Lowest energy at 5 flux quanta per cell in a square lattice with plane group p4gm

A spinless charge in the infinite plane has H = (−i∇ − A)² + V, with

V = 0.3 C₁ − 0.2 C₂
C₁ = sin 2x sin y − sin x sin 2y
C₂ = sin 3x sin 2y − sin 2x sin 3y

Lengths are in units of a/2π and energies of (2πħ/a)²/2m, for a square of side a. Reciprocal vectors G = (h, j) have integer entries, and |G|² = h² + j². The field B = curl A is uniform, and B times the cell's area is 2π × 5. Bound the bottom E₀ of the spectrum.

Bounds are rounded outwards (lower ones down, upper ones up) unless marked ≈, and the factors exp(−X/2) and √(1 − exp(−X)) below are rounded up. Percentages come from the printed numbers.

The cell's area is 4π², so B ≈ 0.7957747, and without V the Landau levels are (2n + 1)B. Term by term V ≥ −(0.3×2 + 0.2×2) = −1, and subdividing the cell proves V ≥ v = −0.723. Hence E₀ ≥ B + v ≥ 0.0727. By the diamagnetic inequality, E₀ is also at least its value with no field, which plane waves put above −0.0106. To mix the two, let K = (−i∇ − A)² ≥ B and write H = 0.9K + (0.1K + V). The bracket is at least the bottom of −0.1∇² + V, which plane waves put above −0.1287. So E₀ ≥ 0.9B − 0.1287 ≥ 0.5874, better than either.

Let P project on the lowest Landau level. It turns a wave exp(iG·r) into exp(−X/2) times a unitary, with X = |G|²/2B. These are the waves of V and V²:

wave | G² | sum of coefficients' sizes ≤ | X | exp(−X/2) ≤
C₁ | 5 | 2 | 3.142 | 0.208
C₂ | 13 | 2 | 8.17 | 0.017
C₃ = cos x cos y | 2 | 1 | 1.257 | 0.534
C₄ = cos 2x + cos 2y | 4 | 2 | 2.513 | 0.285
C₅ = cos 3x cos y + cos x cos 3y | 10 | 2 | 6.28 | 0.044
C₆ = cos 4x + cos 4y | 16 | 2 | 10.1 | 0.007
C₇ = cos 3x cos 3y | 18 | 1 | 11.3 | 0.004
C₈ = cos 4x cos 2y + cos 2x cos 4y | 20 | 2 | 12.6 | 0.002
C₉ = cos 5x cos y + cos x cos 5y | 26 | 2 | 16.3 | 0.001
C₁₀ = cos 4x cos 4y | 32 | 1 | 20.1 | 0.001
C₁₁ = cos 5x cos 3y + cos 3x cos 5y | 34 | 2 | 21.4 | 0.001
C₁₂ = cos 6x + cos 6y | 36 | 2 | 22.6 | 0.001
C₁₃ = cos 5x cos 5y | 50 | 1 | 31.4 | 0.001
C₁₄ = cos 6x cos 4y + cos 4x cos 6y | 52 | 2 | 32.7 | 0.001

So ‖PVP‖ ≤ 0.6×0.208 + 0.4×0.017 = 0.1316. Each wave leaks out of the level with amplitude √(1 − exp(−X)), so the squared coupling to higher levels is at most (0.6×0.979 + 0.4×1)² ≤ 0.975. It's also at most ‖PV²P‖, and
V² = 0.065 − 0.125 C₃ + 0.0075 C₄ + 0.075 C₅ − 0.0625 C₆ − 0.045 C₇ − 0.0075 C₈ + 0.05 C₉ + 0.06 C₁₀ − 0.03 C₁₁ − 0.01 C₁₂ − 0.02 C₁₃ + 0.01 C₁₄
makes that at most 0.065 + 0.125×0.534 + 0.015×0.285 + 0.15×0.044 + 0.125×0.007 + 0.045×0.004 + 0.015×0.002 + 0.1×0.001 + 0.06×0.001 + 0.06×0.001 + 0.02×0.001 + 0.02×0.001 + 0.02×0.001 ≤ 0.144. The two blocks of H are at least B − 0.1316 ≥ 0.66417 and 3B + v ≥ 1.66432. The 2×2 matrix with that diagonal and squared coupling 0.144 gives E₀ ≥ 0.5364, which is no improvement. From above, the level's Gaussian state damps each wave by exp(−X). Centred at (1/3, 4/3)π, where C₁ ≈ −1.50 and C₂ ≈ 0, it gives E₀ ≤ 0.7764.

The unitaries for (1, 0) and (0, 1) commute up to exp(±2πi × 1/5), so they reduce to 5×5 clock and shift matrices, times phases exp(iθ₁) and exp(iθ₂). Now let P keep N levels. At each θ, Ritz's method gives an upper bound. Any E < (2N + 1)B + v is a lower one if no eigenvalue falls below it on subtracting [PV²P − (PVP)²]/[(2N + 1)B + v − E] (Schur). The best state's energy is stationary in θ, so a grid of half-spacing δ misses it by at most ½Σ|V(G)|(|h| + |j|)²δ² ≈ 7.70δ², an allowance that the lower bounds include.

N | (2N + 1)B + v | E₀ ≥ | E₀ ≤ | width/(B − E₀) | allowance for θ | time
1 | 1.66 | 0.6638 | 0.7261 | 79% | 0.0010 | 1.1 s
2 | 3.26 | 0.7022 | 0.7243 | 28% | 0.00012 | 3.0 s
4 | 6.44 | 0.7135 | 0.7219 | 11% | 0.00012 | 4.2 s
8 | 12.81 | 0.7163 | 0.7176 | 1.6% | 1.3×10⁻⁵ | 15 s
20 | 31.90 | 0.716555 | 0.716569 | 0.018% | 1.3×10⁻⁵ | 43 s

So 0.716555 ≤ E₀ ≤ 0.716569, and the lattice lowers the energy by between 0.079205 and 0.079220. The lowest level's upper bound alone finds 88% of the proved 0.079205. At other fields:

flux quanta | B | E₀ | B − E₀
0 | 0 | [−0.0106, −0.0105] | [0.0105, 0.0106]
3 | 0.47746 | [0.4370, 0.4400] | [0.0374, 0.0405]
5 | 0.7957747 | [0.716555, 0.716569] | [0.079205, 0.079220]
10 | 1.59155 | [1.4436, 1.4439] | [0.1476, 0.1480]